Counting the levels of a potential that changes its power

In the continuum in three dimensions, H = −∇² + V(r) (ħ = 1, mass ½), with V(r) = 0.5(1 + r²)^(1/4). For E = 2.3, 2 and 1.7, limit the number N(ℓ) of levels below E with angular momentum ℓ, and the total Σ(2ℓ + 1)N(ℓ).

Limits and their constants are rounded outwards to the digits shown (lower ones down, upper ones up), before being turned into whole counts. The tables' limits and the percentages come from the printed numbers.

In t = ln r, N(ℓ) counts the levels of −d²/dt² − q below −λ², where λ = ℓ + ½ and q = r²(E − V). At E = 2.3, q = 2.3r² − 0.5r²(1 + r²)^(1/4), which peaks at r ≈ 14 and vanishes at 21.1. As q ≤ 83.91 ≤ 9.5², only ℓ ≤ 8 can count (Hardy). Each nodal interval needs its own share of ∫q₊^p dt, where q₊ = max(q, 0) (Bargmann for p = 1, otherwise Glaser–Martin–Grosse–Thirring):
∫q₊ dt ≈ 102.03, times 1/2, gives N ≤ 51.02/λ
∫q₊² dt ≈ 5813.8, times 3/16, gives N ≤ 1091/λ³
∫q₊⁴ dt ≈ 2.8335×10⁷, times 945/8192, gives N ≤ 3269000/λ⁷
∫√q₊ dt ≈ 16.949, times 2/π, gives N ≤ 10.80, as V is monotonic (Calogero–Cohn)
Solvable wells in t, with y ∝ r^b, give both limits. Morse's c + A(2y − y²) has ⌈(√A − √(λ² − c))/|b| − ½⌉ levels. Pöschl and Teller's c + Ay/(1 + y)² has ⌈(√(A + b²/4) − 2√(λ² − c))/b − ½⌉ levels. A negative count means none. Interval arithmetic proves:
(a) Aimed at ℓ = 0, y = (r/13)^(3/2) allows q ≥ −3.27 + 76(2y − y²), so N ≥ ⌈5.311 − 2√(λ² + 3.27)/3⌉.
(b) Aimed at ℓ = 6, y = (r/12)⁴ allows q ≤ 22.32 + 296y/(1 + y)², so N ≤ ⌈3.831 − √(λ² − 22.32)/2⌉ for λ² > 22.32.
(c) Aimed at ℓ = 0, y = (r/13)^(5/4) allows q ≤ 85(2y − y²), so N ≤ ⌈6.876 − 4λ/5⌉.
The table has the three integral limits that depend on λ, which are to be rounded down, and the lettered ones, which are to be rounded up. Then come the range that all the limits prove, Calogero and Cohn's included, and the true N from a validated node count.
ℓ | p=1 | p=2 | p=4 | (a) | (b) | (c) | proved | N
0 | 102.1 | 8730 | 419000000 | 4.06 | none | 6.48 | 5–7 | 5
1 | 34.1 | 324 | 192000 | 3.74 | none | 5.68 | 4–6 | 5
2 | 20.5 | 69.9 | 5360 | 3.25 | none | 4.88 | 4–5 | 4
3 | 14.6 | 25.5 | 509 | 2.68 | none | 4.08 | 3–5 | 3
4 | 11.4 | 11.98 | 87.5 | 2.07 | none | 3.28 | 3–4 | 3
5 | 9.28 | 6.56 | 21.5 | 1.45 | 2.43 | 2.48 | 2–3 | 2
6 | 7.85 | 3.98 | 6.67 | 0.81 | 1.60 | 1.68 | 1–2 | 2
7 | 6.81 | 2.59 | 2.45 | 0.16 | 0.92 | 0.88 | 1 | 1
8 | 6.01 | 1.78 | 1.02 | −0.49 | 0.30 | 0.08 | 0–1 | 0
The total, 151, is bracketed by 5 + 12 + 20 + 21 + 27 + 22 + 13 + 15 = 135 and 7 + 18 + 25 + 35 + 36 + 33 + 26 + 15 + 17 = 212. For ℓ ≤ 8, Bargmann alone allows 883, and all the integrals 402. Numerically, as λ rises from ½, N drops at λ ≈ 1.692, 3.440, 5.121, 6.759 and 8.366. These have Σλ ≈ 25.378 and Σλ³ ≈ 1074.2, which are 50% and 98% of their Lieb–Thirring limits, 51.02 and 1091.

At E = 2, q = 2r² − 0.5r²(1 + r²)^(1/4), which peaks at r ≈ 10 and vanishes at 16.0. As q ≤ 41.55 ≤ 6.5², only ℓ ≤ 5 can count. The integrals are about 50.400, 1422.9, 1700800 and 11.888, so N ≤ 25.21/λ, 266.8/λ³, 196200/λ⁷ and 7.57.
(a) Aimed at ℓ = 0, y = (r/10)^(3/2) allows q ≥ −2.41 + 41(2y − y²), so N ≥ ⌈3.768 − 2√(λ² + 2.41)/3⌉.
(b) Aimed at ℓ = 4, y = (r/9.3)⁴ allows q ≤ 12.44 + 132y/(1 + y)², so N ≤ ⌈2.416 − √(λ² − 12.44)/2⌉ for λ² > 12.44.
(c) Aimed at ℓ = 0, y = (r/10)^(5/4) allows q ≤ 42(2y − y²), so N ≤ ⌈4.685 − 4λ/5⌉.
ℓ | p=1 | p=2 | p=4 | (a) | (b) | (c) | proved | N
0 | 50.5 | 2140 | 25200000 | 2.68 | none | 4.29 | 3–5 | 4
1 | 16.9 | 79.1 | 11500 | 2.32 | none | 3.49 | 3–4 | 3
2 | 10.1 | 17.1 | 322 | 1.80 | none | 2.69 | 2–3 | 2
3 | 7.21 | 6.23 | 30.5 | 1.21 | none | 1.89 | 2 | 2
4 | 5.61 | 2.93 | 5.26 | 0.59 | 1.02 | 1.09 | 1–2 | 1
5 | 4.59 | 1.61 | 1.29 | −0.05 | 0.31 | 0.29 | 0–1 | 1
The total, 57, is bracketed by 3 + 9 + 10 + 14 + 9 = 45 and 5 + 12 + 15 + 14 + 18 + 11 = 75.

At E = 1.7, q = 1.7r² − 0.5r²(1 + r²)^(1/4), which peaks at r ≈ 7.4 and vanishes at 11.5. As q ≤ 18.28 ≤ 4.5², only ℓ ≤ 3 can count. The integrals are about 22.068, 274.30, 63461 and 7.8413, so N ≤ 11.04/λ, 51.44/λ³, 7321/λ⁷ and 4.992.
(a) Aimed at ℓ = 2, y = (r/7.4)^(3/2) allows q ≥ −2.74 + 21(2y − y²), so N ≥ ⌈2.555 − 2√(λ² + 2.74)/3⌉.
(b) Aimed at ℓ = 0, y = (r/7)^(3/2) allows q ≥ −0.72 + 16(2y − y²), so N ≥ ⌈13/6 − 2√(λ² + 0.72)/3⌉.
(c) Aimed at ℓ = 2, y = (r/7.4)^(5/4) allows q ≤ 0.28 + 18(2y − y²), so N ≤ ⌈2.895 − 4√(λ² − 0.28)/5⌉ for λ² > 0.28.
(d) Aimed at ℓ = 0, y = (r/6.9)^(5/4) allows q ≤ 19(2y − y²), so N ≤ ⌈2.988 − 4λ/5⌉.
ℓ | p=1 | p=2 | p=4 | (a) | (b) | (c) | (d) | proved | N
0 | 22.1 | 412 | 938000 | 1.40 | 1.51 | none | 2.59 | 2–3 | 2
1 | 7.36 | 15.3 | 429 | 1.06 | 1.01 | 1.78 | 1.79 | 2 | 2
2 | 4.42 | 3.30 | 11.995 | 0.55 | 0.40 | 0.95 | 0.99 | 1 | 1
3 | 3.16 | 1.20 | 1.14 | −0.03 | −0.24 | 0.13 | 0.19 | 0–1 | 0
The total, 13, is bracketed by 2 + 6 + 5 = 13 and 3 + 6 + 5 + 7 = 21.

Where the rounded working above lands on a short decimal, the bound is taken one unit further out, to allow for the digits not shown.